Three quarks of masses 5, 5 and 15 with a Coulomb strength of 1/4

In the 3D continuum (ħ = 1), with no exchange symmetry imposed, H = p₁²/10 + p₂²/10 + p₃²/30 + Σ (rᵢⱼ − 1/(4rᵢⱼ)). Bound the lowest energy E at zero total momentum.

Final and intermediate bounds are rounded outwards (lower ones down, upper ones up), with their coefficients rounded in the safe direction. Gaps come from the printed numbers.

1. Sharing the kinetic energy. Each of these momenta is conjugate to its pair's separation, and is squared using p₁ + p₂ + p₃ = 0:
k₁₂ = p₁/2 − p₂/2, k₁₂² = p₁²/2 + p₂²/2 − p₃²/4
k₁₃ = 2p₁/3 − p₃/3, k₁₃² = 2p₁²/3 − 2p₂²/9 + p₃²/3
k₂₃ = 2p₂/3 − p₃/3, k₂₃² = −2p₁²/9 + 2p₂²/3 + p₃²/3
The kinetic energy is at least 7k₁₂²/60 + 3k₁₃²/32 + 3k₂₃²/32, term by term:
p₁²: (1/2)(7/60) + (2/3)(3/32) − (2/9)(3/32) = 0.1
p₂²: (1/2)(7/60) − (2/9)(3/32) + (2/3)(3/32) = 0.1
p₃²: −(1/4)(7/60) + (1/3)(3/32) + (1/3)(3/32) = 1/30

2. The pairs. H is at least the sum of three pair Hamiltonians, each its ak² plus its potential. If φu > 0 and Q = r(h − ε)(φu)/φ ≥ 0, then h ≥ ε, by Barta's inequality. The polynomial u is the series solution of Q = 0, cut off and rounded down.
As 7/60 ≥ 1/8.58, pair 12 is at least h/8.58, with h = −∇² − 2.145/r + 8.58r.
ε = 5.49, φ = exp(−4.4r): Q = −ru″ − (2 − 8.8r)u′ + (6.655 − 24.85r + 8.58r²)u.
Then u = 1 + 3.327r + 4.428r² + 2.775r³ gives Q ≥ 0.001 + 0.000785r + 0.00519r² + 10.237r³ − 30.967r⁴ + 23.809r⁵ ≥ 0, as 30.967² ≤ 4·10.237·23.809.
As 3/32 ≥ 1/10.7, pairs 13 and 23 are each at least h/10.7, with h = −∇² − 2.675/r + 10.7r.
ε = 5.48, φ = exp(−4.8r): Q = −ru″ − (2 − 9.6r)u′ + (6.925 − 28.52r + 10.7r²)u.
Then u = 1 + 3.46r + 4.77r² + 3.05r³ gives Q ≥ 0.005 + 0.0365r + 0.03705r² + 9.942r³ − 35.95r⁴ + 32.63r⁵ ≥ 0, as 35.95² ≤ 4·9.942·32.63.
So E ≥ 5.49/8.58 + 5.48/10.7 + 5.48/10.7 ≥ 1.664.

3. A Gaussian. Take ψ = exp(−(r₁₂² + 2r₁₃² + 2r₂₃²)/2), and read its coefficients as conductances, with Laplacian
L = [3, −1, −2; −1, 3, −2; −2, −2, 4].
With node 3 grounded, its inverse is [3, 1; 1, 3]/8.
The resistances Rᵢⱼ are 4 (12), 3 (13) and 3 (23), over 8. Each component of rᵢⱼ has the variance Rᵢⱼ/2, so ⟨r⟩ = 2√(R/π) and ⟨1/r⟩ = 2/√(πR), while ⟨pᵢ²⟩ = 3Lᵢᵢ/2. The kinetic energy is (3/4)(3/5 + 3/5 + 4/15) = 1.1, Σ⟨1/r⟩ = 2√(8/π)·(1/√4 + 1/√3 + 1/√3) ≥ 5.2810, and Σ⟨r⟩ = 2(√4 + √3 + √3)/√(8π) ≤ 2.1799.

4. The upper bound. Stretching that state by t gives ⟨H⟩ ≤ 1.1/t² + 2.1799t − 1.3202/t. At t = 0.8, E ≤ 1.813.

Result: 1.664 ≤ E ≤ 1.813. The gap is 8.7% of the trial state's kinetic energy, 1.1/0.8² ≈ 1.72. Exact pair levels, which guided each ε, would give 1.716, and a basis of Gaussians gives 1.747 (both uncertified).

Second case. With no exchange symmetry imposed, H = p₁²/10 + p₂²/10 + p₃²/30 + Σ (rᵢⱼ − 0.4/rᵢⱼ).

1. Sharing the kinetic energy. As in the last case.

2. The pairs.
As 7/60 ≥ 1/8.58, pair 12 is at least h/8.58, with h = −∇² − 3.432/r + 8.58r.
ε = 2.32, φ = exp(−4.1r): Q = −ru″ − (2 − 8.2r)u′ + (4.768 − 19.13r + 8.58r²)u.
Then u = 1 + 2.38r + 1.95r² gives Q ≥ 0.008 + 0.03384r + 4.328r² − 16.89r³ + 16.73r⁴ ≥ 0, as 16.89² ≤ 4·4.328·16.73.
As 3/32 ≥ 1/10.7, pairs 13 and 23 are each at least h/10.7, with h = −∇² − 4.28/r + 10.7r.
ε = 1.09, φ = exp(−4.7r): Q = −ru″ − (2 − 9.4r)u′ + (5.12 − 23.18r + 10.7r²)u.
Then u = 1 + 2.56r + 2.331r² gives Q ≥ 0.0052r + 7.1167r² − 26.641r³ + 24.941r⁴ ≥ 0, as 26.641² ≤ 4·7.1167·24.941.
So E ≥ 2.32/8.58 + 1.09/10.7 + 1.09/10.7 ≥ 0.474.

3. A Gaussian. As in the last case.

4. The upper bound. Stretching that state by t gives ⟨H⟩ ≤ 1.1/t² + 2.1799t − 2.1124/t. At t = 0.7, E ≤ 0.754.

Result: 0.474 ≤ E ≤ 0.754. The gap is 12.5% of the trial state's kinetic energy, 1.1/0.7² ≈ 2.24. Exact pair levels would give 0.549, and a basis of Gaussians gives 0.615 (both uncertified).